The C5–O1 π bond order in oxazole from density matrices under an energy cap

Oxazole, C₃H₃NO, is the planar ring O–CH–N–CH–CH, numbered 1 to 5 in that order. The ring atoms lie on a circle in the yz plane, with z pointing from its centre to O1 and numbers increasing from +z towards +y, and outside bonds are radial. It has O1–C2 = 1.35, C2–N3 = 1.30, N3–C4 = 1.37, C4–C5 = 1.38, C5–O1 = 1.34 and C–H = 1.09 Å. Ĥ is the Coulomb Hamiltonian of 6 π electrons (30 more are frozen) in 5 orbitals: π₁² π₂² π₃² of Hartree–Fock (RHF) in cc-pVDZ, and the 2 virtual π combinations closest to the STO-3G space. Its rounded integrals define a finite-basis problem, not the continuum one. Energies are in mEh, with totals counted from E(RHF) = −244.641 Eh. The Fock levels are π₁ −662 (57% on O1), π₂ −447 (46% on N3), π₃ −337 (40% on C5), π₄ 235 (37% on C2) and π₅ 328 (39% on C4). Percentages are uncertified weights of orbitals on atoms and, below, of vectors in excitations i → a of the RHF determinant (only the largest are listed).

ψ is the lowest of 50 ¹A′ states (in Cs), and A is the C5–O1 π bond order, ½(u†v + v†u) summed over spin, for their atomic p_x orbitals u and v. Operators are projected on these states. Atomic orbitals are the valence STO-3G functions, projected on the active orbitals and Löwdin-orthogonalized. Enclose ⟨A⟩ in ψ by semidefinite programs over the 190 elements of the one- and two-electron density matrices, given the electron number N, the spin S and an upper bound U on the energy. Bounds are rounded outwards. Widths are taken from the printed bounds; other table entries, intermediate steps and diagnostics use unrounded values.

The one-electron matrix of A has the rounded eigenvalues −0.5, 0 (×3), 0.5. Filling the unrounded ones from either end with 3 pairs gives A₋ = −1 ≤ A ≤ A₊ = 1. Shell by shell, RHF gives 2×0.2817 (π₁) − 2×0.0020 (π₂) − 2×0.0679 (π₃) ≈ 0.424. Every state has ⟨O†O⟩ ≥ 0 for O ~ aa (D), a†a† (Q) and a†a (G), and ⟨O†O + OO†⟩ ≥ 0 for aaa (T1) and a†aa (T2). For O ~ a†a that keep its spin and spatial symmetry, the eigenstate ψ also obeys 10 Brillouin equations ⟨[Ĥ, O]⟩ = 0 (B) and, being the lowest, stability, ⟨[O†, [Ĥ, O]]⟩ ≥ 0 (St). So ⟨A⟩ lies between the extremes of A over all density matrices that pass these tests and have ⟨Ĥ⟩ ≤ U; no gap is needed. With U = −52.90, from full CI, verified dual solutions give these intervals, whose widths are in units of 0.0140, the distance from RHF's 0.4237 to the uncertified true 0.4097:
conditions | largest block | seconds | energy ≥ | ⟨A⟩ | width
D and occupations ≤ 2 | 15 | 0.18 | −1304 | [A₋, A₊] | 140
DQ | 15 | 0.25 | −101 | [0.13, 0.66] | 38
DQG | 25 | 0.48 | −56.4 | [0.33, 0.48] | 11
DQG + B | 25 | 0.51 | −56.4 | [0.387, 0.432] | 3.2
DQG + T1 + T2 | 125 | 4.8 | −52.913 | [0.4054, 0.4140] | 0.61
DQG + T1 + T2 + B | 125 | 5.0 | −52.913 | [0.4084, 0.4111] | 0.19

B removes 70% of the DQG width. It cannot raise the energy bound, since the relaxed set is closed under orbital rotations. T1 and T2 take the distance from that bound to U from 3.5 to 0.013, for which a square-root law predicts a width of 0.15×√(0.013/3.5) ≈ 0.0091; it is 0.0086. Keeping occupations between 0 and 2, DQG + B gives [0.384, 0.442] without D, [0.35, 0.48] without Q and [0.27, 0.53] without G.

On states of this N and S, with the squares O†O sorted by O's spin, the DQG certificates read, with rounded multipliers, A − 0.33 ⪰ 0.0105(U − Ĥ) + squares, whose mean in ψ includes 29% from singlet Q, 29% from singlet G and 19% from triplet G; and 0.48 − A ⪰ 0.00982(U − Ĥ) + squares, whose mean in ψ includes 32% from singlet Q, 27% from singlet G and 17% from triplet Q. DQG's extreme one-electron density matrices (uncertified) differ most in:
element | of A | at the minimum | in ψ | at the maximum
π₃–π₄ | 0.151 | −0.056 | 0.002 | 0.069
π₂–π₄ | 0.139 | −0.072 | −0.020 | 0.033
π₁–π₅ | 0.157 | −0.055 | −0.003 | 0.045
π₂–π₅ | 0.109 | −0.039 | 0.005 | 0.047
The minimum has |⟨[Ĥ, O]⟩| = 62 for the rotation of π₁ into π₅, and a violated doublet T2 condition, led by a†(π₃) a(π₂) a(π₄). The maximum has |⟨[Ĥ, O]⟩| = 58 for the rotation of π₃ into π₄, and a violated doublet T2 condition, led by a†(π₃) a(π₂) a(π₄).

Looser caps give these intervals, beside the extremes over genuine states under the same cap:
cap U | all ¹A′ states (uncertified) | DQG | DQG + B | DQG + B + St
none | – | [A₋, A₊] | [−0.73, 0.90] | [−0.12, 0.76]
0 (RHF) | [0.11, 0.67] | [0.10, 0.68] | [0.28, 0.51] | [0.28, 0.51]
−51.3 (CISD) | [0.361, 0.457] | [0.32, 0.50] | [0.382, 0.437] | [0.382, 0.437]
−52.90 (full CI) | [0.4064, 0.4130] | [0.33, 0.48] | [0.387, 0.432] | [0.387, 0.432]

Under the RHF and CISD caps, DQG + B gives a narrower interval than perfect knowledge of which density matrices belong to states would. With no cap, B and St leave 44% of DQG's interval, and B alone 82%. The RHF value, 0.42373, is first excluded by DQG + T1 + T2, and DQG + T1 + T2 + B proves that correlation in this space lowers ⟨A⟩ by 0.0126 to 0.0154.